Quantum Max Cut on a graph with 9 vertices and 18 edges

On 9 qubits, hᵢⱼ = (1 − SWAPᵢⱼ)/2 projects on a singlet. Bound the top eigenvalue λ of Σ hᵢⱼ over the 18 edges 1–2, 1–4, 1–5, 2–3, 2–6, 2–8, 3–4, 3–9, 4–5, 4–7, 4–9, 5–6, 5–7, 5–9, 6–7, 7–8, 7–9, 8–9.

Bounds are rounded outwards (lower ones down, upper ones up). Percentages come from the printed bounds, and the share of λ that the matching achieves is rounded down.

Any state's score bounds λ from below. A maximum cut, {1,4,6,8,9} | {2,3,5,7}, misses 1–4, 2–3, 4–9, 5–7, 8–9, and scores 13/2 as a product state. Singlets on the matching 2–8, 3–9, 4–7, 5–6 leave 1/4 on the other edges, and score 4 + 14/4 = 7.5.

From above, a star of d edges has Σh ≤ (d+1)/2, so the positive parts of 2⟨h⟩ − 1 form a fractional matching. Its dual, yᵢ + yⱼ ≥ 1 with y = 1/2 on every vertex, gives λ ≤ (18 + 4.5)/2 = 11.25.

Squares of Hermitian operators are nonnegative, and expand by h² = h and {hᵢⱼ, hᵢₖ} = (hᵢⱼ + hᵢₖ − hⱼₖ)/2. Images are under the 8 symmetries generated by (3 6)(4 5)(7 9) and (1 3)(5 9)(6 8).
  (5 − 2(h₁₂ + h₂₃ + h₂₆ + h₂₈))² = 25 − 10(h₁₂ + h₂₃ + h₂₆ + h₂₈) − 2(h₁₃ + h₁₆ + h₁₈ + h₃₆ + h₃₈ + h₆₈), weight 27
  (5 − 2(h₁₄ + h₃₄) − (h₄₅ + h₄₉) − 3h₄₇)² = 25 − 9(h₁₄ + h₃₄) − 5(h₄₅ + h₄₉) − 12h₄₇ − 2h₁₃ − (h₁₅ + h₁₉ + h₃₅ + h₃₉) − 3(h₁₇ + h₃₇) − 1.5(h₅₇ + h₇₉) − 0.5h₅₉, weight 3, 4 images
  (7 − 3(h₁₄ + h₃₄) − (h₄₅ + h₄₉) − 4h₄₇)² = 49 − 19.5(h₁₄ + h₃₄) − 7.5(h₄₅ + h₄₉) − 24h₄₇ − 4.5h₁₃ − 1.5(h₁₅ + h₁₉ + h₃₅ + h₃₉) − 6(h₁₇ + h₃₇) − 2(h₅₇ + h₇₉) − 0.5h₅₉, weight 4, 4 images
  (3 − 2(h₁₄ + h₁₅ + h₄₅))² = 9 − 6(h₁₄ + h₁₅ + h₄₅), weight 26, 4 images
The weighted sum is ≥ 0, with constant 27×25 + 4×3×25 + 4×4×49 + 4×26×9 = 2695. Dropping non-edges, each coefficient of −h should reach 270:
  1–2, 2–3, 2–6, 2–8: 27×10 = 270
  8 edges like 1–4: 3×9 + 3×1 + 4×19.5 + 4×1.5 + 26×6 = 270
  4–5, 4–9, 5–7, 7–9: 2×3×5 + 2×3×1.5 + 2×4×7.5 + 2×4×2 + 26×6 = 271
  4–7, 5–9: 2×3×12 + 2×3×0.5 + 2×4×24 + 2×4×0.5 = 271
So λ ≤ 2695/270 < 9.9815.

Diagonalization certifies 8.86608 ≤ λ ≤ 8.86609. Measured from the lower end, the stars are 27% off and these squares 13%. At level k of a hierarchy, a semidefinite program finds the best sum of squares of degree-k polynomials in Paulis or swaps:
  Pauli level 1 (8 moments): λ ≤ 11.7393, 32% off
  swap level 1 (67 moments): λ ≤ 9.1983, 3.7% off
  Pauli level 2 (67 moments): λ ≤ 9.1099, 2.8% off
  swap level 1 plus products of two edges (238 moments, 0.4 s): λ ≤ 8.86609, <0.001% off

Uncertified ⟨h⟩ at swap level 1 (in brackets, one of several top eigenstates, symmetrized), for one edge of each symmetry class: 0.56 (0.57) on 1–2, 0.60 (0.54) on 1–4, 0.26 (0.29) on 4–5, 0.57 (0.58) on 4–7. The relaxation puts 12.274 on the 36 pairs within {1…9}, where a total spin ≥ 1/2 allows (9 − 1)(9 + 3)/8 = 12. That constraint alone gives 9.1178, closing 24% of the gap.

Total spin 9/2 scores 0. For each lower total spin S, the top eigenvalue, and its bound from swap level 1 with ⟨hS²⟩ = S(S+1)⟨h⟩ imposed:
  S = 7/2, irrep [8,1], dimension 9 − 1 = 8: x/2 ≈ 3.281, where x² − 9x + 16 = 0; bound 3.381
  S = 5/2, irrep [7,2], dimension 36 − 9 = 27: 5.920; bound 6.105
  S = 3/2, irrep [6,3], dimension 84 − 36 = 48: x/2 ≈ 7.927, where x⁴ − 44x³ + 699x² − 4724x + 11360 = 0; bound 8.084
  S = 1/2, irrep [5,4], dimension 126 − 84 = 42: 8.866; bound 9.094
Only S = 1/2 has a bound reaching λ.

By the printed squares alone, the matching achieves 7.5/9.9815 ≥ 75.1% of λ.